Consistent marginals for a spin-(1, 1, ½) Heisenberg strip with three sites, three squares and ten hexagons per cell

Each cell n ∈ ℤ has spins aₙ, bₙ and cₙ of lengths 1, 1 and ½ (ħ = 1), and

H = Σₙ [aₙ·bₙ + aₙ·aₙ₊₁ + bₙ·bₙ₊₁ + bₙ·cₙ₊₁ + cₙ·cₙ₊₁ + cₙ·aₙ₊₂].

Bound the ground-state energy per cell, e, by requiring a cluster's density matrix to look translation invariant.

Gaps and percentages come from the printed, rounded numbers, unless stated otherwise.

On the consecutive sites a₁, b₁, c₁, a₂, b₂, c₂, a₃ (written a₁…a₃), sharing each term equally among its copies gives

K = (1/2) (a₁·b₁ + a₂·b₂ + a₁·a₂ + a₂·a₃) + b₁·b₂ + b₁·c₂ + c₁·c₂ + c₁·a₃,

whose translates add up to H. The lowest sectors of K begin at −5.157 for total spin 0 (21 multiplets), −5.9361 for 1 (51) and −4.941 for 2 (55). So e ≥ −5.9361 (bounds are verified and rounded outwards). Averaged over translations, the true state has the same reduced density matrix (marginal) on a₁…a₂ and a₂…a₃, and minimizing ⟨K⟩ under that condition raises the bound to −5.8518. To see what matters, each row below requires one more operator to have the same mean on all its copies in the cluster. Each was picked for its gain and simplicity, from up to 13 tried at that step.

operator | copies' means in the previous optimal density matrix | e ≥ | part of the full gain so far | lost if only this row is dropped (from unrounded values)
bₙ·cₙ | 0.34, 0.46 | −5.8778 | 69% | 62%
aₙ·bₙ | −1.16, −1.30 | −5.8666 | 82% | 0.1%
aₙ·cₙ | −0.44, −0.36 | −5.8606 | 90% | 2%
(aₙ·bₙ)(cₙ·aₙ₊₁) | −0.507, −0.541 | −5.8588 | 92% | 3%
(bₙ·aₙ₊₁)² | 1.003, 1.008 | −5.8578 | 93% | 2%
(aₙ·aₙ₊₁)(bₙ·cₙ) | −0.585, −0.560 | −5.8570 | 94% | 2%
cₙ·aₙ₊₁ | 0.426, 0.418 | −5.8556 | 95% | 2%

The multipliers of these conditions add terms that cancel between translates. Rounded, they give the certificate

K′ = 0.5 a₁·b₁ + 0.5 a₂·b₂ + 0.5 a₁·a₂ + 0.5 a₂·a₃ + b₁·b₂ + b₁·c₂ + c₁·c₂ + c₁·a₃ − 1.2 b₁·c₁ + 1.2 b₂·c₂ − 0.1 a₁·c₁ + 0.1 a₂·c₂ + 0.3 (a₁·b₁)(c₁·a₂) − 0.3 (a₂·b₂)(c₂·a₃) − 0.6 (b₁·a₂)² + 0.6 (b₂·a₃)² − 0.1 (a₁·a₂)(b₁·c₁) + 0.1 (a₂·a₃)(b₂·c₂) + 0.4 c₁·a₂ − 0.4 c₂·a₃.

The lowest sectors of K′ begin at −5.805 for total spin 0, −5.85681 for 1 and −4.909 for 2. So e ≥ −5.8569. The last row's −5.8556 uses the multipliers before rounding, and the full −5.8518 uses all the conditions, in separate certificates.

Matrix-product states of bond dimension χ give e ≤ −4.579 (χ = 2), −4.913 (χ = 4), −5.056 (χ = 8), −5.101 (χ = 16) and −5.116 (χ = 32). The best product state found has −4.250, so the correlation energy is about 0.866. The table's three lower bounds impose no condition, equal means for the terms of H, and equal marginals. The gap from the third to −5.116 is given relative to the correlation energy.

best cluster tried of each length | states | no condition | terms of H | marginals | gap | time
b₁…a₃ | 324 | −6.442 | −6.442 | −6.408 | 149% | 0.5 s
a₁…a₃ | 972 | −5.9361 | −5.932 | −5.8518 | 85% | 0.2 s
b₁…c₃ | 1944 | −5.729 | −5.713 | −5.617 | 58% | 0.5 s
b₁…a₄ | 5832 | −5.402 | −5.402 | −5.337 | 26% | 5 s

Hence −5.337 ≤ e ≤ −5.116. The lower bound comes from the marginals on b₁…a₄, by a separate certificate that is not printed. On b₁…a₄, operators outside H close 23% of the gap left at −5.402.

uncertified mean (a selection) | optimum on 7 spins | on 9 | trial state
aₙ·bₙ | −1.194 | −1.254 | −1.222
aₙ·aₙ₊₁ | −1.357 | −1.243 | −1.192
bₙ·bₙ₊₁ | −1.409 | −1.243 | −1.192
bₙ·cₙ₊₁ | −0.726 | −0.633 | −0.599
cₙ·cₙ₊₁ | −0.433 | −0.330 | −0.313
cₙ·aₙ₊₂ | −0.732 | −0.633 | −0.599
bₙ·cₙ | 0.425 | 0.454 | 0.456
aₙ·cₙ | −0.412 | −0.457 | −0.443

The optimum has entropy 1.62 bits on a₁…a₃ but 3.17 on a₁…a₂, a drop that no translation-invariant state can have. On b₁…a₄ the drop is 0.43 bits.